Bounds on ground-state correlations in the Hubbard model on the strained honeycomb lattice at n = 1

Spin-½ electrons move on an infinite two-dimensional lattice with sites A and B in each cell. Each cell's bonds, with the far end's cell offset in brackets, are of two types:
  α (zigzag chains): B–A(1,0), B–A(0,1), with t = 1
  β (between chains): A–B, with t = 1.4
Each site has three bonds.

  H = −Σ_bonds t T_ij + Σ_sites (U/2) q_i²,

with T_ij = Σ_σ (c†_iσ c_jσ + h.c.) and q_i = n_i − 1. Here U = 4. There is n = 1 electron per site, and e is the ground-state energy per site. What can be proved about ⟨q(A00)²⟩ and ⟨S(A00)·S(B00)⟩, with S_i the spin at i, and about other local means, in any ground state averaged over the translations and point symmetries of H? Sites are named by position, so B10 is site B of cell (1,0).

Bounds and proved ranges are rounded outwards (lower ends down, upper ends up). Percentages and ratios come from the printed numbers.

Averaging also over spin rotations and the particle–hole symmetry changes none of the means bounded here. The state's expectation values (moments) have the given density, and obey four more kinds of constraint. Minimizing and maximizing a mean over all symmetric moments that do so is a semidefinite program, whose dual certifies the range.

Positivity: ⟨O†O⟩ ≥ 0 for every O on one bond, and for all linear combinations of the following. Operators are taken from windows: those of radius 0 to 3, counted in bonds, around the site A00 hold 1, 4, 10 and 19 sites. The largest supplies c_i; b_i. That of radius 2 supplies S_i; {n_i, n_i²}; c_i c_i; c†_i c_j; c_i c_j; q_i c_j; S_i c_j; c†_i c_j c_j; S_i S_j. Here a pair i, j is a bond; b_iσ = (2n_i,−σ − 1)c_iσ. Adjoints and all spin components are included. Positivity is also imposed for all O on the sites A00 B00 A01 B01. These involve 844 moments and give e ≥ −1.071.

Energy: a ground state lies below every trial state. Uncorrelated sites, filled at random so as to minimize just the on-site terms, have energy 0. A Hartree–Fock state (local spins up to 0.29, hardly any net spin) gives e ≤ −0.868. Separate strips holding 11/12 of the bonds, in matrix-product states of bond dimension 120, give e ≤ −0.924. So the moments' energy is held below −0.924.

Stationarity: ⟨[H, O]⟩ = 0 for every number-conserving O. A search among O of low degree gave 18 independent equations with no new moments, raising the bound to −1.066. Examples follow. We write P_ij = c†_i↑ c†_i↓ c_j↓ c_j↑ + h.c., X_ij = Σ_σ (c†_iσ c_jσ + h.c.)(n_i,−σ − ½), Y_ij = Σ_σ (c†_iσ c_jσ + h.c.)(n_i,−σ − n_j,−σ)², S_ij = ½ c†_i σ c_j + h.c. (σ being the Pauli matrices) and R_kij = c†_k↑ c†_k↓ (c_i↓ c_j↑ + c_j↓ c_i↑) + h.c.
O = Σ_σ (n_i,−σ − ½) c†_iσ c_jσ − h.c., with i = B00, j = A00, gives after merging equivalent terms
  −1.4 + 2.8⟨q(A00)²⟩ − 1.4⟨q(A00) q(B00)⟩ + 5.6⟨S(A00)·S(B00)⟩ + 2.8⟨P(A00,B00)⟩ + 2⟨Y(A00,B00)⟩ + 2⟨X(A00,A01)⟩ − ⟨q(B00) T(A00,A01)⟩ + 4⟨S(B00)·S(A00,A01)⟩ + 2⟨R(B00,A00,A01)⟩ = 0.
Without stationarity, the moments found at the lowest and highest ⟨q(A00)²⟩ make it −1.87 and 1.61.
O = Σ_σ (n_i,−σ − ½) c†_iσ c_jσ − h.c., with i = A11, j = B01, gives after merging equivalent terms
  −1 + 2⟨q(A01)²⟩ + 1.4⟨X(A11,A01)⟩ − ⟨q(B01) q(A11)⟩ + 4⟨S(B01)·S(A11)⟩ + 2⟨P(B01,A11)⟩ + 2⟨Y(B01,A11)⟩ + ⟨X(A02,A11)⟩ − 0.7⟨q(A11) T(B01,B11)⟩ + 2.8⟨S(A11)·S(B01,B11)⟩ + 1.4⟨R(A11,B01,B11)⟩ − 0.5⟨q(A11) T(B01,B10)⟩ + 2⟨S(A11)·S(B01,B10)⟩ + ⟨R(A11,B01,B10)⟩ = 0.
Without stationarity, the moments found at the lowest and highest ⟨q(A00)²⟩ make it −0.98 and 0.96.

Stability: the state is a ground state of H − μN for some chemical potential μ, so ⟨O†[H − μN, O]⟩ ≥ 0. This is imposed for linear combinations of one-site operators from the window of radius 2. Particle–hole symmetry allows μ = 0, so they may add or remove particles. For Hermitian O it is the sum rule ⟨[O, [H, O]]⟩ ≥ 0:
  O = q(A10) gives 1.4⟨T(A10,B10)⟩ + 2⟨T(B00,A10)⟩ ≥ 0.

The table has the proved ranges as constraints are added, and then as some are weakened again.
constraints | ⟨q(A00)²⟩ | ⟨S(A00)·S(B00)⟩ | seconds
single bonds and energy | 0.020 to 0.827 | −0.735 to 0.231 | <0.1
positivity and energy | 0.129 to 0.457 | −0.589 to 0.011 | 4
+ stationarity | 0.206 to 0.410 | −0.525 to −0.004 | 3
+ stability | 0.206 to 0.408 | −0.525 to −0.004 | 3
all four, with the mean-field ceiling −0.868 | 0.188 to 0.412 | −0.536 to 0.047 | 4
no energy ceiling | 0.030 to 0.412 | −0.536 to 0.234 | 4
no energy ceiling and no stability | 0.000 to 1.000 | −0.544 to 0.250 | 3
For ⟨q(A00)²⟩, stationarity narrows the range by 38%. With no ceiling it is 1.9 times as wide, and there stability cuts 62% of the range. For ⟨S(A00)·S(B00)⟩, stationarity narrows the range by 13%. With no ceiling it is 1.5 times as wide.

With all constraints, the proved ranges are these, beside uncertified values.
mean | bonds apart | proved range | best trial state | mean field
⟨q(A00)²⟩ | 0 | 0.206 to 0.408 | 0.269 | 0.335
⟨T(B00,A01)⟩ | 1 | 0.344 to 1.067 | 0.488 | 0.749
⟨T(A00,B00)⟩ | 1 | 0.634 to 1.588 | 1.392 | 1.129
⟨S(A00)·S(B00)⟩ | 1 | −0.525 to −0.004 | −0.414 | −0.202
⟨S(B00)·S(A01)⟩ | 1 | −0.334 to 0.061 | −0.070 | −0.135
⟨S(A00)·S(A01)⟩ | 2 | −0.249 to 0.169 | 0.032 | 0.083
⟨S(A01)·S(A10)⟩ | 2 | −0.366 to 0.250 | 0.019 | 0.082
⟨q(A00) q(B00)⟩ | 1 | −0.221 to 0.004 | −0.160 | −0.159
⟨q(B00) q(A01)⟩ | 1 | −0.157 to 0.043 | −0.029 | −0.070
⟨q(A01) q(A10)⟩ | 2 | −0.156 to 0.157 | −0.002 | −0.001
⟨q(A00) q(A01)⟩ | 2 | −0.115 to 0.112 | −0.006 | −0.003
⟨P(A00,B00)⟩ | 1 | 0.010 to 0.212 | 0.160 | 0.159
⟨P(B00,A01)⟩ | 1 | −0.032 to 0.135 | 0.029 | 0.070

The sign of the spin correlation is antiferromagnetic for ⟨S(A00)·S(B00)⟩, and left open for ⟨S(B00)·S(A01)⟩, ⟨S(A00)·S(A01)⟩ and ⟨S(A01)·S(A10)⟩. The ranges exclude none of the mean-field values. The energy itself is known to 15% of the 0.924 gained over the uncorrelated sites: −1.066 ≤ e ≤ −0.924.